A two-electron ZnO quantum dot in a magnetic field

Two electrons move in a continuous plane with ħω₀ = 1 meV of parabolic confinement and a perpendicular field of 7 T. ZnO is modelled by one band with m* = 0.3, dielectric constant 8.5 and |g*| = 2, taking 1 hartree = 27211.4 meV and μ_B = 0.057884 meV/T as exact. Is the ground state a singlet or a triplet?

Bounds on ε, on energies and on the fields at which levels change order are rounded outwards (lower ones down, upper ones up). Percentages come from the printed bounds.

In meV, ½ħω_c = 0.057884 × 7/0.3 = 1.350627, ħω = √(1² + 1.350627²) = 1.680534, and the effective hartree is 27211.4 × 0.3/8.5² = 112.9885. So the relative motion is p² + r²/4 + λ/r with λ = √(112.9885/1.680534) = 8.199615. If λ/r raises its lowest level of angular momentum m by ε, the energy is 1.680534(2 + m + ε) − 1.350627m, less 2 × 0.057884 × 7 = 0.810376 for the triplets of odd m. Only m ≥ 0 can win.

In the free state, Bazley gives ε ≥ min(λ/⟨r⟩, 2), and first order ε ≤ λ⟨r⟩/(2m + 1). The tangent 1/r ≥ 3/2a − r²/2a³ leaves an oscillator.
m | ⟨r⟩ | Bazley | a | tangent | first order
0 | √(π/2) | 2.000 | 2.6 | 4.7305 + 1(√0.0670 − 1), so 3.989 | 10.277
1 | (3/2)√(π/2) | 2.000 | 2.8 | 4.3927 + 2(√0.2530 − 1), so 3.398 | 5.139
2 | (15/8)√(π/2) | 2.000 | 3 | 4.0998 + 3(√0.3926 − 1), so 2.979 | 3.854
3 | (35/16)√(π/2) | 2.000 | 3.3 | 3.7271 + 4(√0.5437 − 1), so 2.676 | 3.212
4 | (315/128)√(π/2) | 2.000 | 3.5 | 3.5141 + 5(√0.6175 − 1), so 2.443 | 2.811
5 | (693/256)√(π/2) | 2.000 | 3.8 | 3.2367 + 6(√0.7011 − 1), so 2.260 | 2.530
6 | (3003/1024)√(π/2) | 2.000 | 4 | 3.0749 + 7(√0.7438 − 1), so 2.111 | 2.319
7 | (6435/2048)√(π/2) | 2.000 | 4.2 | 2.9284 + 8(√0.7787 − 1), so 1.987 | 2.153

Now let f be that state times n powers of r. Rayleigh–Ritz gives upper bounds, and the inner projection λ/r ≥ λ|g⟩⟨g|r|g⟩⁻¹⟨g|, on the functions g = (free Hamiltonian − energy)f, gives lower ones.
m | at λ = 0 | simple bounds | n = 8
0 | 3.361 | [10.064, 20.632] | [11.25473, 11.25474]
1 | 2.881 | [8.591, 11.517] | [9.37268, 9.37269]
2 | 4.021 | [9.027, 10.498] | [9.56415, 9.56416]
3 | 3.540 | [8.037, 8.939] | [8.42263, 8.42264]
4 | 4.681 | [8.786, 9.405] | [9.07910, 9.07911]
5 | 4.200 | [7.998, 8.452] | [8.22851, 8.22852]
6 | 5.341 | [8.888, 9.238] | [9.07535, 9.07536]
7 | 4.860 | [8.221, 8.479] | [8.35554, 8.35555]
The tangent at a = 4.5 puts m = 8 above 8.354 even with the Zeeman term, and rises by about 0.17 for each further m. So the ground state is the m = 5 triplet, with the m = 6 singlet 0.84683 to 0.84685 meV higher. Of the listed m, the simple bounds would leave m = 3, 5 and 7 open.

The first five m have these energies at other fields, where a higher m may lie lower.
B (T) | ħω | λ | m = 0 | m = 1 | m = 2 | m = 3 | m = 4
0 | √(1 + 0²) = 1.000 | 10.63 | [7.613, 7.614] | [7.752, 7.753] | [8.129, 8.130] | [8.674, 8.675] | [9.330, 9.331]
1.75 | √(1 + 0.3377²) = 1.055 | 10.35 | [7.927, 7.928] | [7.536, 7.537] | [7.805, 7.806] | [7.846, 7.847] | [8.411, 8.412]
3.5 | √(1 + 0.675313²) = 1.20667 | 9.677 | [8.764, 8.765] | [7.862, 7.863] | [8.072, 8.073] | [7.676, 7.677] | [8.223, 8.224]
10.5 | √(1 + 2.026²) = 2.259 | 7.072 | [14.100, 14.101] | [11.274, 11.275] | [11.526, 11.527] | [9.733, 9.734] | [10.597, 10.598]
14 | √(1 + 2.70125²) = 2.88041 | 6.263 | [16.990, 16.991] | [13.245, 13.246] | [13.603, 13.604] | [11.206, 11.207] | [12.325, 12.326]
21 | √(1 + 4.0519²) = 4.1735 | 5.203 | [22.646, 22.647] | [17.112, 17.113] | [17.764, 17.765] | [14.235, 14.236] | [15.935, 15.936]

These selected pairs of levels provably change order:
m | n | between (T) | width/upper end | time
0 and 1 | 2 | not resolved | – | –
0 and 1 | 3 | not resolved | – | –
0 and 1 | 4 | 0.400 and 0.465 | 14% | 0.29 s
0 and 1 | 6 | 0.45107 and 0.45109 | 0.0044% | 0.22 s
1 and 3 | 8 | 2.80282 and 2.80283 | 0.00036% | 0.24 s